# Completing a square for each off-diagonal term: 4 electrons in 4 orbitals of chlorobenzene with its C7–H12 bond stretched to 1.55 Å

Chlorobenzene (C₆H₅Cl, SMILES Clc1ccccc1, with its heavy atoms numbered from the left), with its C7–H12 bond stretched from 1.08 to 1.55 Å. Bond lengths in Å: C2–C3 1.39; C2–C7 1.38. We keep 4 electrons in 4 localized RHF/6-31G orbitals, and freeze the other 54. Filled in the mean field: 1 = σ(C7–H12), 2 = π(C3–C2–C7). Empty: 3 = σ*(C7–H12), 4 = π*(C3–C2–C7). Only the repulsion integrals that round to at least 20 millihartree in size are kept, and the mean field of the others is included in h.

H = Σ h_pq E_pq + ½ Σ (pq|rs) (E_pq E_rs − δ_qr E_ps), where E_pq = a†_p↑ a_q↑ + a†_p↓ a_q↓. It is defined by these rounded integrals, in units of 10 millihartree, with h_pq = h_qp and (pq|rs) = (qp|rs) = (rs|pq). Any others are zero.
h11 = −161, h22 = −136, h33 = −118, h44 = −100, h13 = −12, h24 = 3
(11|11) = 56, (11|22) = 26, (11|33) = 55, (11|44) = 27, (22|22) = 40, (22|33) = 27, (22|44) = 41, (33|33) = 58, (33|44) = 28, (44|44) = 43
(13|13) = 16, (24|24) = 10
(11|24) = 2, (22|13) = 6, (22|24) = −7, (33|24) = 2, (44|13) = 7, (44|24) = −7

Proved bounds are rounded outwards, the gaps between them come from the printed numbers, and a number after “at most” is rounded up. Means, estimates and other approximate numbers below are rounded one at a time, so a list of them can miss its exact total in the last digit, and one that shows as zero may just be small. The bounds and gains that are used to compare choices come from unrounded coefficients, so a proof with rounded ones can differ from them. Choices that are combined are tuned again together, so their gains do not simply add.

The aim is to bound the lowest energy E with two up and two down electrons from below, by using the Cauchy–Schwarz inequality to trade every term that moves electrons for terms that only count them.

## A trial state

H is small enough to diagonalize numerically, so we use the ground state and its energy to choose a short trial state, allowing up to nine configurations and 30 determinants in all. For an upper bound, mix these configurations, where |2200⟩ means a†_1↑ a†_1↓ a†_2↑ a†_2↓ acting on the vacuum, and so on:
φ1 = |2200⟩
φ2 = |0220⟩
φ3 = |2002⟩
φ4 = |0022⟩
The determinant |2200⟩ has the energy −2·161 − 2·136 + 56 + 40 + 4·26 = −394. By the Slater–Condon rules, the lower triangle of ⟨φi|H + 394|φj⟩ is
φ1: 0
φ2: 16, 92
φ3: 10, 0, 79
φ4: 0, 10, 16, 171
Take ψ = 50 φ1 − 8 φ2 − 6 φ3 + φ4. Then ⟨ψ|H + 394|ψ⟩ = −10249 and ⟨ψ|ψ⟩ = 2601, so E ≤ −394 − 10249/2601 ≤ −397.94.

## The terms to pay for

Write a1 = a_1↑ and b1 = a_1↓, x1 = a1†a1 and y1 = b1†b1 for their occupations, x1′ = 1 − x1, and so on. Let D be the part of H that is diagonal in these occupations. The ground state can be taken even or odd under reversing all spins. Then a term and its mirror image have the same mean, so we add their coefficients, and we average over each determinant and its mirror image. Measured from −394, D has the values
|2200⟩ 0, |2↑0↓⟩ 39, |↑2↓0⟩ 44, |2↑↓0⟩ 47, |↑20↓⟩ 52, |↑↓↑↓⟩ 57, |2002⟩ 79, |↑↓↓↑⟩ 83, |↑↑↓↓⟩ 83, |20↑↓⟩ 86, |0220⟩ 92, |↑↓02⟩ 92, |↑↓20⟩ 93, |02↑↓⟩ 98, |↑0↓2⟩ 123, |0↑2↓⟩ 131, |↑02↓⟩ 132, |2020⟩ 138, |0↑↓2⟩ 138, |0202⟩ 149, |0022⟩ 171

The amplitude of a single hop can depend on the other occupations. Wherever the hop can act, we can rewrite it by using x + x′ = 1 and the fixed numbers of electrons: the x add up to 2 and the y add up to 2. We choose the form whose pieces will be cheapest, which usually means factors that are rarely 1 in ψ:
a3†a1: −24 + 12 x2 + 12 y2 + 14 x4 + 14 y4 becomes 2 x2′ − 12 y2′ + 14 y4
a4†a2: 6 + 4 x1 + 4 y1 − 14 y2 + 4 x3 + 4 y3 − 14 y4 becomes 18 y2′ − 18 y4

The rest of H is then Σ t (X + X†), with these terms.

| term | X | t | 2t ⟨X⟩ in ψ |
| --- | --- | --- | --- |
| 1 | a1†b3†b1a3 | 16 | 0.00 |
| 2 | a2†b4†b2a4 | 10 | 0.00 |
| 3 | a3†b3†b1a1 | 16 | −5.00 |
| 4 | a4†b4†b2a2 | 10 | −2.37 |
| 5 | x2′a3†a1 | 2 | 0.00 |
| 6 | y2′a3†a1 | −12 | 0.00 |
| 7 | y4a3†a1 | 14 | 0.00 |
| 8 | y2′a4†a2 | 18 | 0.00 |
| 9 | y4a4†a2 | −18 | 0.00 |

## Choosing how to factor each term

If X = ±A†B, and α and β are positive with αβ ≥ t², then
α A†A + β B†B + t (X + X†) = (αA ± tB)†(αA ± tB)/α + (β − t²/α) B†B ≥ 0.
So the term can be traded for −α A†A − β B†B, which is diagonal. In a state where these two have the means p and q, the best ratio is α/β = q/p, and the trade costs 2|t| √(pq). We want the factoring with the smallest pq, among those with at most two fermion operators in each factor. To estimate p and q, use ψ, adding 0.001 to the probability of every determinant, without normalizing again, so that none is free.

Term 1, a1†b3†b1a3:
(b3a1)†(b1a3): ⟨x1y3⟩ ≈ 0.009 and ⟨x3y1⟩ ≈ 0.009, which costs about 0.29
−(b1†a1)†(b3†a3): ⟨x1y1′⟩ ≈ 0.009 and ⟨x3y3′⟩ ≈ 0.009, which costs about 0.29
(a3†a1)†(b3†b1): ⟨x1x3′⟩ ≈ 0.987 and ⟨y1y3′⟩ ≈ 0.987, which costs about 31.58
(b1†b3)†(a1†a3): ⟨y1′y3⟩ ≈ 0.037 and ⟨x1′x3⟩ ≈ 0.037, which costs about 1.18
−(a3†b3)†(a1†b1): ⟨x3′y3⟩ ≈ 0.009 and ⟨x1′y1⟩ ≈ 0.009, which costs about 0.29
(a3†b1†)†(a1†b3†): ⟨x3′y1′⟩ ≈ 0.009 and ⟨x1′y3′⟩ ≈ 0.009, which costs about 0.29
Take (b3a1)†(b1a3).

Term 3, a3†b3†b1a1:
(b3a3)†(b1a1): ⟨x3y3⟩ ≈ 0.034 and ⟨x1y1⟩ ≈ 0.984, which costs about 5.85
−(b1†a3)†(b3†a1): ⟨x3y1′⟩ ≈ 0.034 and ⟨x1y3′⟩ ≈ 0.984, which costs about 5.85
(a1†a3)†(b3†b1): ⟨x1′x3⟩ ≈ 0.03699 and ⟨y1y3′⟩ ≈ 0.98701, which costs about 6.11
(b1†b3)†(a3†a1): ⟨y1′y3⟩ ≈ 0.03699 and ⟨x1x3′⟩ ≈ 0.98701, which costs about 6.11
−(a1†b3)†(a3†b1): ⟨x1′y3⟩ ≈ 0.034 and ⟨x3′y1⟩ ≈ 0.984, which costs about 5.85
(a1†b1†)†(a3†b3†): ⟨x1′y1′⟩ ≈ 0.034 and ⟨x3′y3′⟩ ≈ 0.984, which costs about 5.85
Take (b3a3)†(b1a1).

Term 4, a4†b4†b2a2:
(b4a4)†(b2a2): ⟨x4y4⟩ ≈ 0.0232 and ⟨x2y2⟩ ≈ 0.9948, which costs about 3.04
−(b2†a4)†(b4†a2): ⟨x4y2′⟩ ≈ 0.0232 and ⟨x2y4′⟩ ≈ 0.9948, which costs about 3.04
(a2†a4)†(b4†b2): ⟨x2′x4⟩ ≈ 0.02623 and ⟨y2y4′⟩ ≈ 0.99777, which costs about 3.24
(b2†b4)†(a4†a2): ⟨y2′y4⟩ ≈ 0.02623 and ⟨x2x4′⟩ ≈ 0.99777, which costs about 3.24
−(a2†b4)†(a4†b2): ⟨x2′y4⟩ ≈ 0.0232 and ⟨x4′y2⟩ ≈ 0.9948, which costs about 3.04
(a2†b2†)†(a4†b4†): ⟨x2′y2′⟩ ≈ 0.0232 and ⟨x4′y4′⟩ ≈ 0.9948, which costs about 3.04
Take (b4a4)†(b2a2).

Term 7, y4a3†a1:
(b4a3)†(b4a1): ⟨x3y4⟩ ≈ 0.0094 and ⟨x1y4⟩ ≈ 0.0228, which costs about 0.41
−(a1†b4)†(a3†b4): ⟨x1′y4⟩ ≈ 0.0094 and ⟨x3′y4⟩ ≈ 0.0228, which costs about 0.41
(y4)†(a3†a1): ⟨y4⟩ ≈ 0.0322 and ⟨x1x3′⟩ ≈ 0.9870, which costs about 4.99
(a1†a3)†(y4): ⟨x1′x3⟩ ≈ 0.0370 and ⟨y4⟩ ≈ 0.0322, which costs about 0.97
Take (b4a3)†(b4a1).

Term 8, y2′a4†a2:
(b2†a4)†(b2†a2): ⟨x4y2′⟩ ≈ 0.023 and ⟨x2y2′⟩ ≈ 0.009, which costs about 0.52
−(a2†b2†)†(a4†b2†): ⟨x2′y2′⟩ ≈ 0.023 and ⟨x4′y2′⟩ ≈ 0.009, which costs about 0.52
(y2′)†(a4†a2): ⟨y2′⟩ ≈ 0.03223 and ⟨x2x4′⟩ ≈ 0.99777, which costs about 6.46
(a2†a4)†(y2′): ⟨x2′x4⟩ ≈ 0.0262 and ⟨y2′⟩ ≈ 0.0322, which costs about 1.05
Take (b2†a4)†(b2†a2).

## Balancing the squares

Factor the other terms by the same rule. The bound will be the lowest value of what is left of D, so no determinant may be lowered too far. Each proof is tuned with a small margin for rounding and a slight preference for small α and β, which can lower its bound a little. With the ratios that suit ψ, |0022⟩ would be left at about −47.0. Shifting the ratios numerically, to make the lowest value as high as possible, gives these.

| term | t | X | α A†A | β B†B | slack in ψ |
| --- | --- | --- | --- | --- | --- |
| 1 | 16 | (b3a1)†(b1a3) | 16 x1y3 | 16 x3y1 | 0.00 |
| 2 | 10 | (b4a2)†(b2a4) | 10 x2y4 | 10 x4y2 | 0.00 |
| 3 | 16 | (b3a3)†(b1a1) | 64.8 x3y3 | 3.96 x1y1 | 0.49 |
| 4 | 10 | (b4a4)†(b2a2) | 36.2 x4y4 | 2.77 x2y2 | 0.88 |
| 5 | 2 | (a1†a2†)†(a2†a3†) | 3.87 x1′x2′ | 1.04 x2′x3′ | 0.02 |
| 6 | −12 | (b2†a3)†(b2†a1) | 16.6 x3y2′ | 8.68 x1y2′ | 0.13 |
| 7 | 14 | (b4a3)†(b4a1) | 27.1 x3y4 | 7.24 x1y4 | 0.11 |
| 8 | 18 | (b2†a4)†(b2†a2) | 15.89 x4y2′ | 20.4 x2y2′ | 0.23 |
| 9 | −18 | (b4a4)†(b4a2) | 12.51 x4y4 | 25.9 x2y4 | 0.18 |

What is left of D is
|2200⟩ −6.73, |2↑0↓⟩ −6.59, |↑2↓0⟩ 25.23, |2↑↓0⟩ 12.5, |↑20↓⟩ 22.66, |↑↓↑↓⟩ 21.685, |2002⟩ −6.52, |↑↓↓↑⟩ 11.48, |↑↑↓↓⟩ 23.955, |20↑↓⟩ 23.425, |0220⟩ 24.43, |↑↓02⟩ −1.945, |↑↓20⟩ −6.3, |02↑↓⟩ 58.73, |↑0↓2⟩ 10.135, |0↑2↓⟩ 9.265, |↑02↓⟩ 3.21, |2020⟩ 11.96, |0↑↓2⟩ 32.71, |0202⟩ 51.62, |0022⟩ −5.97
Its lowest value gives E ≥ −394 − 6.73 = −400.73. That is at most 2.79 below the upper bound. The slacks in the table account for 2.04, and determinants that are left above the lowest for 0.77. Rounding accounts for the remaining −0.02.

## Looking for better squares

No ratios can do much better with these squares, because they can't rule out a mixture of determinants with about these probabilities, each including its mirror image, in which the terms lower the energy by as much as the squares allow:
|2200⟩ 0.840, |2↑0↓⟩ 0.060, |2002⟩ 0.043, |↑↓20⟩ 0.038, |0022⟩ 0.019
These are rounded, and any under 0.000001 are left out, so they may not add up to exactly 1.

A new square can help only if it rules that mixture out.
- Another factoring can help only if its pq is smaller for the mixture.
- Putting 1 = a†a + aa† between A† and B, for any spin orbital, gives factors with one more fermion operator, which lower fewer determinants.
- A square of two products lets its term lower the energy, whatever its sign in ψ. If the term doesn't really lower the energy, add a third product that cancels the other two on ψ. Its cross terms change other terms' coefficients.

For each term, we scan all the other factorings, and all the ways to insert 1 just once in its present factoring, to find which cost least for the mixture. We also scan the terms' factors for a third product that cancels well. The candidates are the most promising few of each kind, judged by their costs and by the terms' signs in ψ.

With the best unrounded ratios, the squares so far give about −400.66. Here are the candidates that the scan picks, with costs from the unrounded probabilities, and each with the rise from that when all the ratios are balanced again (computed, not proved).
1. Factor some of term 1 as −(b1†a1)†(b3†a3). Its cost for the mixture goes from 0.60 to 0.00. Rise: 0.24.
2. Factor some of term 3 as (a1†b1†)†(a3†b3†). Its cost for the mixture goes from 7.41 to 4.33. Rise: 0.24.
3. Insert x2 + x2′ in term 3, for −(b3a3a2)†(b1a2a1) + (a2†b3a3)†(a2†b1a1). Its cost for the mixture goes from 7.41 to 5.78. Rise: 1.20.
4. Insert y3 + y3′ in term 6, for (b2†b3a3)†(b2†b3a1) + (b2†b3†a3)†(b2†b3†a1). Its cost for the mixture goes from 1.27 to 0.00. Rise: 0.55.
5. Insert y1 + y1′ in term 7, for (b4b1a3)†(b4b1a1) + (b1†b4a3)†(b1†b4a1). Its cost for the mixture goes from 1.05 to 0.00. Rise: 0.28.
We add them in turn, largest rise first, and keep up to four that each gain more than 0.03 plus 6% of the gap to the upper bound, both alone and on top of those already kept. If together they close less than 15% of that gap, we keep none.
Take candidates 3 and 4, for a bound of about −399.25.

We scan again, and try five candidates, but none adds enough to keep. The best would raise the bound by about 0.11 (computed, not proved).

## The improved proof

| term | t | X | α A†A | β B†B | slack in ψ |
| --- | --- | --- | --- | --- | --- |
| 1 | 16 | (b3a1)†(b1a3) | 16 x1y3 | 16 x3y1 | 0.00 |
| 2 | 10 | (b4a2)†(b2a4) | 10 x2y4 | 10 x4y2 | 0.00 |
| 3 | 16 | −(b3a3a2)†(b1a2a1) | 94.4 x2x3y3 | 2.72 x1x2y1 | 0.02 |
| 3 | 16 | (a2†b3a3)†(a2†b1a1) | 36.7 x2′x3y3 | 6.98 x1x2′y1 | 0.04 |
| 4 | 10 | (b4a4)†(b2a2) | 38.8 x4y4 | 2.58 x2y2 | 0.73 |
| 5 | 2 | (a1†a2†)†(a2†a3†) | 5.3 x1′x2′ | 0.76 x2′x3′ | 0.01 |
| 6 | −12 | (b2†b3a3)†(b2†b3a1) | 11.17 x3y2′y3 | 12.9 x1y2′y3 | 0.00 |
| 6 | −12 | (b2†b3†a3)†(b2†b3†a1) | 29.7 x3y2′y3′ | 4.85 x1y2′y3′ | 0.07 |
| 7 | 14 | (b4a3)†(b4a1) | 37.3 x3y4 | 5.26 x1y4 | 0.09 |
| 8 | 18 | (b2†a4)†(b2†a2) | 14.94 x4y2′ | 21.7 x2y2′ | 0.21 |
| 9 | −18 | (b4a4)†(b4a2) | 12.47 x4y4 | 26 x2y4 | 0.18 |

What is left of D is
|2200⟩ −5.3, |2↑0↓⟩ −5.135, |↑2↓0⟩ 25.42, |2↑↓0⟩ 8.85, |↑20↓⟩ 23.79, |↑↓↑↓⟩ 17.4, |2002⟩ −5.06, |↑↓↓↑⟩ −0.73, |↑↑↓↓⟩ 21.42, |20↑↓⟩ 10.165, |0220⟩ −4.98, |↑↓02⟩ −3.6, |↑↓20⟩ −4.985, |02↑↓⟩ 53.77, |↑0↓2⟩ −4.82, |0↑2↓⟩ 4.715, |↑02↓⟩ 30.28, |2020⟩ 38.25, |0↑↓2⟩ 24.11, |0202⟩ 49.15, |0022⟩ 14.32
Its lowest value gives E ≥ −394 − 5.3 = −399.3. That is at most 1.36 below the upper bound. The slacks in the table account for 1.35, and determinants that are left above the lowest for 0.02. Rounding accounts for the remaining −0.01.

## Result

So −399.30 ≤ E ≤ −397.94 is proved for this Hamiltonian. The window is 1.36 wide (about 14 millihartree), against the 3.94 by which the upper bound lies below the lowest determinant. Diagonalizing in floating point gives E ≈ −397.95, which isn't part of the proof.

# The same method for 4 electrons in 4 orbitals of chlorobenzene

Chlorobenzene (C₆H₅Cl, SMILES Clc1ccccc1, with its heavy atoms numbered from the left). Bond lengths in Å: C2–C3 1.39; C2–C7 1.38; C7–H12 1.08. We keep 4 electrons in 4 localized RHF/6-31G orbitals, and freeze the other 54. Filled in the mean field: 1 = σ(C7–H12), 2 = π(C3–C2–C7). Empty: 3 = σ*(C7–H12), 4 = π*(C3–C2–C7). Only the repulsion integrals that round to at least 20 millihartree in size are kept, and the mean field of the others is included in h.

H = Σ h_pq E_pq + ½ Σ (pq|rs) (E_pq E_rs − δ_qr E_ps), where E_pq = a†_p↑ a_q↑ + a†_p↓ a_q↓. It is defined by these rounded integrals, in units of 10 millihartree, with h_pq = h_qp and (pq|rs) = (qp|rs) = (rs|pq). Any others are zero.
h11 = −197, h22 = −140, h33 = −105, h44 = −106, h13 = −10, h24 = 2
(11|11) = 69, (11|22) = 29, (11|33) = 65, (11|44) = 30, (22|22) = 40, (22|33) = 28, (22|44) = 40, (33|33) = 66, (33|44) = 30, (44|44) = 43
(13|13) = 16, (24|24) = 10
(11|24) = 2, (22|13) = 5, (22|24) = −7, (33|24) = 2, (44|13) = 6, (44|24) = −7

The aim is to bound the lowest energy E with two up and two down electrons from below, by using the Cauchy–Schwarz inequality to trade every term that moves electrons for terms that only count them.

## A trial state

H is small enough to diagonalize numerically, so we use the ground state and its energy to choose a short trial state, allowing up to nine configurations and 30 determinants in all. For an upper bound, mix these configurations, where |2200⟩ means a†_1↑ a†_1↓ a†_2↑ a†_2↓ acting on the vacuum, and so on:
φ1 = |2200⟩
φ2 = |0220⟩
φ3 = |2002⟩
φ4 = |0022⟩
The determinant |2200⟩ has the energy −2·197 − 2·140 + 69 + 40 + 4·29 = −449. By the Slater–Condon rules, the lower triangle of ⟨φi|H + 449|φj⟩ is
φ1: 0
φ2: 16, 177
φ3: 10, 0, 75
φ4: 0, 10, 16, 256
Take ψ = 100 φ1 − 9 φ2 − 13 φ3 + φ4. Then ⟨ψ|H + 449|ψ⟩ = −28128 and ⟨ψ|ψ⟩ = 10251, so E ≤ −449 − 28128/10251 ≤ −451.74.

## The terms to pay for

The ground state can be taken even or odd under reversing all spins. Then a term and its mirror image have the same mean, so we add their coefficients, and we average over each determinant and its mirror image. Measured from −449, D has the values
|2200⟩ 0, |2↑0↓⟩ 36, |↑20↓⟩ 64, |2002⟩ 75, |2↑↓0⟩ 79, |↑2↓0⟩ 86, |↑↓↑↓⟩ 97, |↑↓02⟩ 102, |20↑↓⟩ 117, |↑↓↓↑⟩ 123, |↑↑↓↓⟩ 123, |02↑↓⟩ 154, |↑0↓2⟩ 163, |↑↓20⟩ 167, |0220⟩ 177, |0202⟩ 180, |0↑↓2⟩ 193, |↑02↓⟩ 206, |2020⟩ 208, |0↑2↓⟩ 215, |0022⟩ 256

The amplitude of a single hop can depend on the other occupations. Wherever the hop can act, we can rewrite it by using x + x′ = 1 and the fixed numbers of electrons: the x add up to 2 and the y add up to 2. We choose the form whose pieces will be cheapest, which usually means factors that are rarely 1 in ψ:
a3†a1: −20 + 10 x2 + 10 y2 + 12 x4 + 12 y4 becomes 10 y1′ + 2 x2′ − 10 y3 + 2 y4
a4†a2: 4 + 4 x1 + 4 y1 − 14 y2 + 4 x3 + 4 y3 − 14 y4 becomes −16 y1′ − 2 y2 + 16 y3 − 2 y4

The rest of H is then Σ t (X + X†), with these terms.

| term | X | t | 2t ⟨X⟩ in ψ |
| --- | --- | --- | --- |
| 1 | a1†b3†b1a3 | 16 | 0.00 |
| 2 | a2†b4†b2a4 | 10 | 0.00 |
| 3 | a3†b3†b1a1 | 16 | −2.85 |
| 4 | a4†b4†b2a2 | 10 | −2.55 |
| 5 | y1′a3†a1 | 10 | 0.00 |
| 6 | x2′a3†a1 | 2 | 0.00 |
| 7 | y3a3†a1 | −10 | 0.00 |
| 8 | y4a3†a1 | 2 | 0.00 |
| 9 | y1′a4†a2 | −16 | 0.00 |
| 10 | y2a4†a2 | −2 | 0.00 |
| 11 | y3a4†a2 | 16 | 0.00 |
| 12 | y4a4†a2 | −2 | 0.00 |

## Choosing how to factor each term

Term 1, a1†b3†b1a3:
(b3a1)†(b1a3): ⟨x1y3⟩ ≈ 0.009 and ⟨x3y1⟩ ≈ 0.009, which costs about 0.29
−(b1†a1)†(b3†a3): ⟨x1y1′⟩ ≈ 0.009 and ⟨x3y3′⟩ ≈ 0.009, which costs about 0.29
(a3†a1)†(b3†b1): ⟨x1x3′⟩ ≈ 1.004 and ⟨y1y3′⟩ ≈ 1.004, which costs about 32.13
(b1†b3)†(a1†a3): ⟨y1′y3⟩ ≈ 0.020 and ⟨x1′x3⟩ ≈ 0.020, which costs about 0.64
−(a3†b3)†(a1†b1): ⟨x3′y3⟩ ≈ 0.009 and ⟨x1′y1⟩ ≈ 0.009, which costs about 0.29
(a3†b1†)†(a1†b3†): ⟨x3′y1′⟩ ≈ 0.009 and ⟨x1′y3′⟩ ≈ 0.009, which costs about 0.29
Take (b3a1)†(b1a3).

Term 3, a3†b3†b1a1:
(b3a3)†(b1a1): ⟨x3y3⟩ ≈ 0.017 and ⟨x1y1⟩ ≈ 1.001, which costs about 4.17
−(b1†a3)†(b3†a1): ⟨x3y1′⟩ ≈ 0.017 and ⟨x1y3′⟩ ≈ 1.001, which costs about 4.17
(a1†a3)†(b3†b1): ⟨x1′x3⟩ ≈ 0.020 and ⟨y1y3′⟩ ≈ 1.004, which costs about 4.53
(b1†b3)†(a3†a1): ⟨y1′y3⟩ ≈ 0.020 and ⟨x1x3′⟩ ≈ 1.004, which costs about 4.53
−(a1†b3)†(a3†b1): ⟨x1′y3⟩ ≈ 0.017 and ⟨x3′y1⟩ ≈ 1.001, which costs about 4.17
(a1†b1†)†(a3†b3†): ⟨x1′y1′⟩ ≈ 0.017 and ⟨x3′y3′⟩ ≈ 1.001, which costs about 4.17
Take (b3a3)†(b1a1).

Term 4, a4†b4†b2a2:
(b4a4)†(b2a2): ⟨x4y4⟩ ≈ 0.0256 and ⟨x2y2⟩ ≈ 0.9924, which costs about 3.19
−(b2†a4)†(b4†a2): ⟨x4y2′⟩ ≈ 0.0256 and ⟨x2y4′⟩ ≈ 0.9924, which costs about 3.19
(a2†a4)†(b4†b2): ⟨x2′x4⟩ ≈ 0.0286 and ⟨y2y4′⟩ ≈ 0.9954, which costs about 3.37
(b2†b4)†(a4†a2): ⟨y2′y4⟩ ≈ 0.0286 and ⟨x2x4′⟩ ≈ 0.9954, which costs about 3.37
−(a2†b4)†(a4†b2): ⟨x2′y4⟩ ≈ 0.0256 and ⟨x4′y2⟩ ≈ 0.9924, which costs about 3.19
(a2†b2†)†(a4†b4†): ⟨x2′y2′⟩ ≈ 0.0256 and ⟨x4′y4′⟩ ≈ 0.9924, which costs about 3.19
Take (b4a4)†(b2a2).

Term 5, y1′a3†a1:
(b1†a3)†(b1†a1): ⟨x3y1′⟩ ≈ 0.017 and ⟨x1y1′⟩ ≈ 0.009, which costs about 0.25
−(a1†b1†)†(a3†b1†): ⟨x1′y1′⟩ ≈ 0.017 and ⟨x3′y1′⟩ ≈ 0.009, which costs about 0.25
(y1′)†(a3†a1): ⟨y1′⟩ ≈ 0.026 and ⟨x1x3′⟩ ≈ 1.004, which costs about 3.23
(a1†a3)†(y1′): ⟨x1′x3⟩ ≈ 0.020 and ⟨y1′⟩ ≈ 0.026, which costs about 0.46
Take (b1†a3)†(b1†a1).

Term 10, y2a4†a2:
(b2a4)†(b2a2): ⟨x4y2⟩ ≈ 0.009 and ⟨x2y2⟩ ≈ 0.992, which costs about 0.38
−(a2†b2)†(a4†b2): ⟨x2′y2⟩ ≈ 0.009 and ⟨x4′y2⟩ ≈ 0.992, which costs about 0.38
(y2)†(a4†a2): ⟨y2⟩ ≈ 1.001 and ⟨x2x4′⟩ ≈ 0.995, which costs about 3.99
(a2†a4)†(y2): ⟨x2′x4⟩ ≈ 0.029 and ⟨y2⟩ ≈ 1.001, which costs about 0.68
Take (b2a4)†(b2a2).

## Balancing the squares

Factor the other terms by the same rule. With the ratios that suit ψ, |2200⟩ would be left at about −3.9. Shifting the ratios numerically, to make the lowest value as high as possible, gives these.

| term | t | X | α A†A | β B†B | slack in ψ |
| --- | --- | --- | --- | --- | --- |
| 1 | 16 | (b3a1)†(b1a3) | 16 x1y3 | 16 x3y1 | 0.00 |
| 2 | 10 | (b4a2)†(b2a4) | 10 x2y4 | 10 x4y2 | 0.00 |
| 3 | 16 | (b3a3)†(b1a1) | 125 x3y3 | 2.05 x1y1 | 0.18 |
| 4 | 10 | (b4a4)†(b2a2) | 71.3 x4y4 | 1.41 x2y2 | 0.02 |
| 5 | 10 | (b1†a3)†(b1†a1) | 10.9 x3y1′ | 9.18 x1y1′ | 0.09 |
| 6 | 2 | (a1†a2†)†(a2†a3†) | 3.52 x1′x2′ | 1.14 x2′x3′ | 0.02 |
| 7 | −10 | (b3a3)†(b3a1) | 5.62 x3y3 | 17.8 x1y3 | 0.04 |
| 8 | 2 | (b4a3)†(b4a1) | 3.52 x3y4 | 1.14 x1y4 | 0.02 |
| 9 | −16 | (b1†a4)†(b1†a2) | 9.18 x4y1′ | 27.9 x2y1′ | 0.22 |
| 10 | −2 | (b2a4)†(b2a2) | 21 x4y2 | 0.2 x2y2 | 0.20 |
| 11 | 16 | (b3a4)†(b3a2) | 28.3 x4y3 | 9.05 x2y3 | 0.07 |
| 12 | −2 | (b4a4)†(b4a2) | 1.33 x4y4 | 3.03 x2y4 | 0.02 |

What is left of D is
|2200⟩ −3.66, |2↑0↓⟩ 10.795, |↑20↓⟩ 21.265, |2002⟩ −1.96, |2↑↓0⟩ 47.525, |↑2↓0⟩ 36.425, |↑↓↑↓⟩ 65.955, |↑↓02⟩ −2.965, |20↑↓⟩ 73, |↑↓↓↑⟩ 50.425, |↑↑↓↓⟩ 50.69, |02↑↓⟩ 72, |↑0↓2⟩ 37.48, |↑↓20⟩ −3.085, |0220⟩ −3.08, |0202⟩ 24.65, |0↑↓2⟩ 47.58, |↑02↓⟩ 22.2, |2020⟩ 25.53, |0↑2↓⟩ 10.73, |0022⟩ −2.67
Its lowest value gives E ≥ −449 − 3.66 = −452.66. That is at most 0.92 below the upper bound. The slacks in the table account for 0.88, and determinants that are left above the lowest for 0.03. Rounding accounts for the remaining 0.01.

## Looking for better squares

No ratios can do much better with these squares, because they can't rule out a mixture of determinants with about these probabilities, each including its mirror image, in which the terms lower the energy by as much as the squares allow:
|2200⟩ 0.968, |↑↓02⟩ 0.016, |↑↓20⟩ 0.0096, |0220⟩ 0.0035, |0022⟩ 0.0026
These are rounded, and any under 0.000001 are left out, so they may not add up to exactly 1.

With the best unrounded ratios, the squares so far give about −452.62. Here are the candidates that the scan picks, with costs from the unrounded probabilities, and each with the rise from that when all the ratios are balanced again (computed, not proved).
1. Factor some of term 3 as (a1†b1†)†(a3†b3†). Its cost for the mixture goes from 3.95 to 2.48. Rise: 0.11.
2. Insert x2 + x2′ in term 3, for −(b3a3a2)†(b1a2a1) + (a2†b3a3)†(a2†b1a1). Its cost for the mixture goes from 3.95 to 2.87. Rise: 0.23.
3. Factor some of term 4 as (a2†b2†)†(a4†b4†). Its cost for the mixture goes from 2.71 to 1.01. Rise: 0.14.
4. Insert x1 + x1′ in term 4, for (b4a4a1)†(b2a2a1) + (a1†b4a4)†(a1†b2a2). Its cost for the mixture goes from 2.71 to 1.90. Rise: 0.16.
5. Insert y4 + y4′ in term 10, for (b4b2a4)†(b4b2a2) + (b4†b2a4)†(b4†b2a2). Its cost for the mixture goes from 0.36 to 0.00. Rise: 0.14.
6. Square b4a4 − b4a2 + 0.13 b2a2 for term 12. That term's full cost for the mixture is 0.05, and it contributes 0.00 in ψ. Rise: 0.08.
Take candidates 2 and 4, for a bound of about −452.12.

What can't be ruled out now is a mixture of determinants with about these probabilities, each including its mirror image, in which the terms lower the energy by as much as the squares allow:
|2200⟩ 0.968, |2002⟩ 0.016, |↑↓02⟩ 0.0040, |↑↓↓↑⟩ 0.00083, |↑↓20⟩ 0.00055, |0220⟩ 0.0097, |0↑2↓⟩ 0.00075
These are rounded, and any under 0.000001 are left out, so they may not add up to exactly 1.

With the best unrounded ratios, the squares so far give about −452.12. Here are the candidates that the scan picks, with costs from the unrounded probabilities, and each with the rise from that when all the ratios are balanced again (computed, not proved).
1. Factor some of term 3 as (a1†b1†)†(a3†b3†). Its cost for the mixture goes from 3.30 to 3.25. Rise: 0.00.
2. Factor some of term 4 as (a2†b2†)†(a4†b4†). Its cost for the mixture goes from 2.73 to 2.50. Rise: 0.06.
3. Insert x2 + x2′ in term 5, for −(b1†a3a2)†(b1†a2a1) + (a2†b1†a3)†(a2†b1†a1). Its cost for the mixture goes from 0.11 to 0.03. Rise: 0.05.
4. Insert x1 + x1′ in term 9, for (b1†a4a1)†(b1†a2a1) + (a1†b1†a4)†(a1†b1†a2). Its cost for the mixture goes from 0.17 to 0.06. Rise: 0.06.
5. Insert y1 + y1′ in term 10, for (b2b1a4)†(b2b1a2) + (b1†b2a4)†(b1†b2a2). Its cost for the mixture goes from 0.21 to 0.02. Rise: 0.07.
6. Square b4a4 − b4a2 + 0.13 b2a2 for term 12. That term's full cost for the mixture is 0.03, and it contributes 0.00 in ψ. Rise: 0.05.
Take candidate 5, for a bound of about −452.05.

We allow only two rounds, so we stop here.

## The improved proof

| term | t | X | α A†A | β B†B | slack in ψ |
| --- | --- | --- | --- | --- | --- |
| 1 | 16 | (b3a1)†(b1a3) | 16 x1y3 | 16 x3y1 | 0.00 |
| 2 | 10 | (b4a2)†(b2a4) | 10 x2y4 | 10 x4y2 | 0.00 |
| 3 | 16 | −(b3a3a2)†(b1a2a1) | 159 x2x3y3 | 1.62 x1x2y1 | 0.03 |
| 3 | 16 | (a2†b3a3)†(a2†b1a1) | 79 x2′x3y3 | 3.25 x1x2′y1 | 0.02 |
| 4 | 10 | (b4a4a1)†(b2a2a1) | 73.2 x1x4y4 | 1.37 x1x2y2 | 0.01 |
| 4 | 10 | (a1†b4a4)†(a1†b2a2) | 29.7 x1′x4y4 | 3.37 x1′x2y2 | 0.01 |
| 5 | 10 | (b1†a3)†(b1†a1) | 4.14 x3y1′ | 24.2 x1y1′ | 0.03 |
| 6 | 2 | (a1†a2†)†(a2†a3†) | 12 x1′x2′ | 0.34 x2′x3′ | 0.01 |
| 7 | −10 | (b3a3)†(b3a1) | 3.32 x3y3 | 30.2 x1y3 | 0.03 |
| 8 | 2 | (b4a3)†(b4a1) | 12 x3y4 | 0.34 x1y4 | 0.01 |
| 9 | −16 | (b1†a4)†(b1†a2) | 46.9 x4y1′ | 5.46 x2y1′ | 0.05 |
| 10 | −2 | (b2b1a4)†(b2b1a2) | 46 x4y1y2 | 0.09 x2y1y2 | 0.09 |
| 10 | −2 | (b1†b2a4)†(b1†b2a2) | 7.4 x4y1′y2 | 0.55 x2y1′y2 | 0.00 |
| 11 | 16 | (b3a4)†(b3a2) | 68.3 x4y3 | 3.75 x2y3 | 0.04 |
| 12 | −2 | (b4a4)†(b4a2) | 0.71 x4y4 | 5.7 x2y4 | 0.01 |

What is left of D is
|2200⟩ −3.08, |2↑0↓⟩ −2.625, |↑20↓⟩ 10.46, |2002⟩ −2.84, |2↑↓0⟩ 43.59, |↑2↓0⟩ 35.505, |↑↓↑↓⟩ 40.635, |↑↓02⟩ −2.6, |20↑↓⟩ 42.16, |↑↓↓↑⟩ −0.52, |↑↑↓↓⟩ 33.175, |02↑↓⟩ 60.525, |↑0↓2⟩ −2.3, |↑↓20⟩ −2.465, |0220⟩ −2.59, |0202⟩ 60.21, |0↑↓2⟩ 46.315, |↑02↓⟩ 32.09, |2020⟩ 60.23, |0↑2↓⟩ −2.215, |0022⟩ −0.07
Its lowest value gives E ≥ −449 − 3.08 = −452.08. That is at most 0.34 below the upper bound. The slacks in the table account for 0.34, and determinants that are left above the lowest for 0.01. Rounding accounts for the remaining −0.01.

## Result

So −452.08 ≤ E ≤ −451.74 is proved for this Hamiltonian. The window is 0.34 wide (about 3.4 millihartree), against the 2.74 by which the upper bound lies below the lowest determinant. Diagonalizing in floating point gives E ≈ −451.78, which isn't part of the proof.